Is there a gap in a dipole-conserving chain of thin-torus type?

Each site of an infinite chain has the states |0⟩, |1⟩, |2⟩, and H = Σhᵢ, where hᵢ acts on 3 consecutive sites as P₁ + (1/4)P₂, with orthogonal projectors on
P₁: 2|020⟩ − |101⟩
P₂: the span of |011⟩, |012⟩, |021⟩, |022⟩, |110⟩, |111⟩, |112⟩, |120⟩, |121⟩, |122⟩, |210⟩, |211⟩, |212⟩, |220⟩, |221⟩, |222⟩
Bound Δ, the infimum of the positive spectrum over all finite defects and domain walls between zero-energy states.

All bounds are rounded outwards (lower ones down, upper ones up). The percentage width comes from the printed bounds, as does the percentage after “at least”, which is rounded down.

The moves conserve the count N(1) + 2N(2). Up to period 3, the repeating patterns on which no term acts are 0 and 001.

Upper bounds. H maps a finite defect in such patterns only to other shapes and positions of it, and any positive level among these is at least Δ. A search of thousands of defects for low levels gave these examples:
- …000 2 000… and …000 101 000… form a closed class, which stays in place. On it 5H = [[4,−2], [−2,1]]. Here there is 1 zero mode, and the next level is 1.
- …000 102 000… and …000 1101 000… form a closed class, which stays in place. On it 10H = [[8,−4], [−4,7]]. Here the lowest level is (15 − √65)/20 ≤ 0.3469.
- …000 2002 000…, …000 10102 000…, …000 20101 000… and …000 101101 000… form a closed class, which stays in place. On it 10H = [[16,−4,−4,0], [−4,10,0,−4], [−4,0,10,−4], [0,−4,−4,9]]. Here the lowest level is at most 0.2607, a root of 50x³ − 175x² + 165x − 32.

On 4 sites, h₁+h₂ splits the strings on which it acts into connected classes:
0011 (and 19 more with this spectrum): 1/4
0020 0101 (and 1 more with this spectrum): [[4,−2], [−2,1]]/5, eigenvalues 0, 1
0110 (and 35 more with this spectrum): 1/2
0201 1011 (and 3 more with this spectrum): [[16,−8], [−8,9]]/20, characteristic polynomial 20x² − 25x + 4, eigenvalues (25 − √305)/40, (25 + √305)/40

On 5 sites, h₁+h₂+h₃ has these classes:
00011 (and 27 more with this spectrum): 1/4
00020 00101 (and 4 more with this spectrum): [[4,−2], [−2,1]]/5, eigenvalues 0, 1
00110 (and 71 more with this spectrum): 1/2
00201 01011 (and 3 more with this spectrum): [[16,−8], [−8,9]]/20, characteristic polynomial 20x² − 25x + 4, eigenvalues (25 − √305)/40, (25 + √305)/40
01020 01101 (and 5 more with this spectrum): [[8,−4], [−4,7]]/10, characteristic polynomial 10x² − 15x + 4, eigenvalues (15 − √65)/20, (15 + √65)/20
01110 (and 71 more with this spectrum): 3/4
02001 10020 10101: [[4,0,−2], [0,4,−2], [−2,−2,2]]/5, eigenvalues 0, 4/5, 6/5
02011 10111 (and 7 more with this spectrum): [[21,−8], [−8,14]]/20, characteristic polynomial 40x² − 70x + 23, eigenvalues (35 − √305)/40, (35 + √305)/40
02020 02101 10120: [[16,−4,−4], [−4,7,0], [−4,0,7]]/10, characteristic polynomial (10x − 7)(10x² − 23x + 8), eigenvalues (23 − √209)/20, 7/10, (23 + √209)/20

A short certificate, checked exactly, is M = 0.5{h₁,h₂} + 0.5{h₂,h₃} + {h₁,h₃} + ΣᵢΣ_P aᵢ(P) g(P) Pᵢ ≥ 0, where h = Σg(P) P:
projector | g | a₁, a₂, a₃ | g − Σa
P₁ | 1 | 0.36, 0.17, 0.37 | 0.1
P₂ | 1/4 | 0.08, −0.01, 0.08 | 0.1
The anticommutators have total weight 1 at each distance up to 2, as in H², and farther terms commute and have products ≥ 0. So the translates of M add up to at most H² − 0.1H, and Δ ≥ 0.1. On the tightest classes of connected states on which a term acts, M is
00011 (and 27 more with this spectrum): 1/50
00110 (and 59 more with this spectrum): 2/25
00200 01010: [[68,−34], [−34,17]]/500, eigenvalues 0, 17/100
00201 01011 (and 3 more with this spectrum): [[68,−59], [−59,52]]/500, characteristic polynomial 50000x² − 12000x + 11, eigenvalues 0.000920, 0.239
01020 01101: [[148,−149], [−149,152]]/500, characteristic polynomial 50000x² − 30000x + 59, eigenvalues 0.00197, 0.598
02001 10020 10101: [[144,80,−112], [80,148,−114], [−112,−114,113]]/500, characteristic polynomial x(62500x² − 50625x + 5592), eigenvalues 0, 0.132, 0.678
02010 10110: [[144,−147], [−147,151]]/500, characteristic polynomial 50000x² − 29500x + 27, eigenvalues 0.000917, 0.589
02011 10111 (and 3 more with this spectrum): [[354,−197], [−197,151]]/500, characteristic polynomial 50000x² − 50500x + 2929, eigenvalues 0.0618, 0.948
02020 02101 10120: [[932,−309,−307], [−309,152,80], [−307,80,151]]/500, eigenvalues 0.0456, 0.143, 2.28
10201 11011 (and 3 more with this spectrum): [[136,−168], [−168,299]]/1000, characteristic polynomial 25000x² − 10875x + 311, eigenvalues 0.0308, 0.404
11020 11101 (and 3 more with this spectrum): [[358,−199], [−199,152]]/500, characteristic polynomial 50000x² − 51000x + 2963, eigenvalues 0.0618, 0.958
11021 (and 11 more with this spectrum): 33/200

Lower bounds. Let εₘ be the least nonzero level of m consecutive terms with open ends. Terms more than 2 apart commute, so their products are ≥ 0, and ‖h‖ ≤ 1. Squaring the block and adding its translates, as Knabe did, then gives Δ ≥ (mεₘ − 2²)/(m − 2), which no length below makes positive. More flexibly, a semidefinite program makes Σᵢⱼhᵢhⱼ/(m − |i − j|) − γΣhᵢ/m + Y⊗1 − 1⊗Y ≥ 0 on the block, where Y acts on the excited states of m − 1 terms, within each class of strings that they connect. Over all translates Y cancels and only distant products are missing, so H² ≥ γH and Δ ≥ γ.
m | largest matrix | εₘ ≥ | in the class of | unknowns in Y | γ | seconds
3 | 3 | 0.1883 | 00201 | 70 | 0.178 | 0.4
4 | 4 | 0.1883 | 000201 | 240 | 0.237 | 2
5 | 5 | 0.1883 | 0000201 | 797 | 0.2532 | 7

What mattered at m = 5. Each version of that inequality is limited by a worst block state (uncertified), whose products at distance 0, 1, … add up to about the best γ, in units of its energy. With Y = 0 it has 8, 25, 34, 25, 8% of its energy on successive terms (averaged over degenerate states), whereas Y forces equal shares.
version | % of its energy in the leading parts of h | products by distance | γ
Y = 0 | P₂: 68, P₁: 32 | 0.489, −0.033, −0.328, 0.013, ≈0 | 0.141
no products beyond distance 2 | P₂: 64, P₁: 36 | 0.517, −0.027, −0.265 | 0.223
full | P₂: 76, P₁: 24 | 0.433, 0.002, −0.187, 0.005, ≈0 | 0.2532

So 0.2532 ≤ Δ ≤ 0.2607, a width of 2.9% of the upper bound. The level ε₅ ≤ 0.1884, with 46, 4, ≈0, 4, 46% of its energy on successive terms (averaged over its degenerate states), lies at least 25% below Δ: the ends put it inside the bulk gap.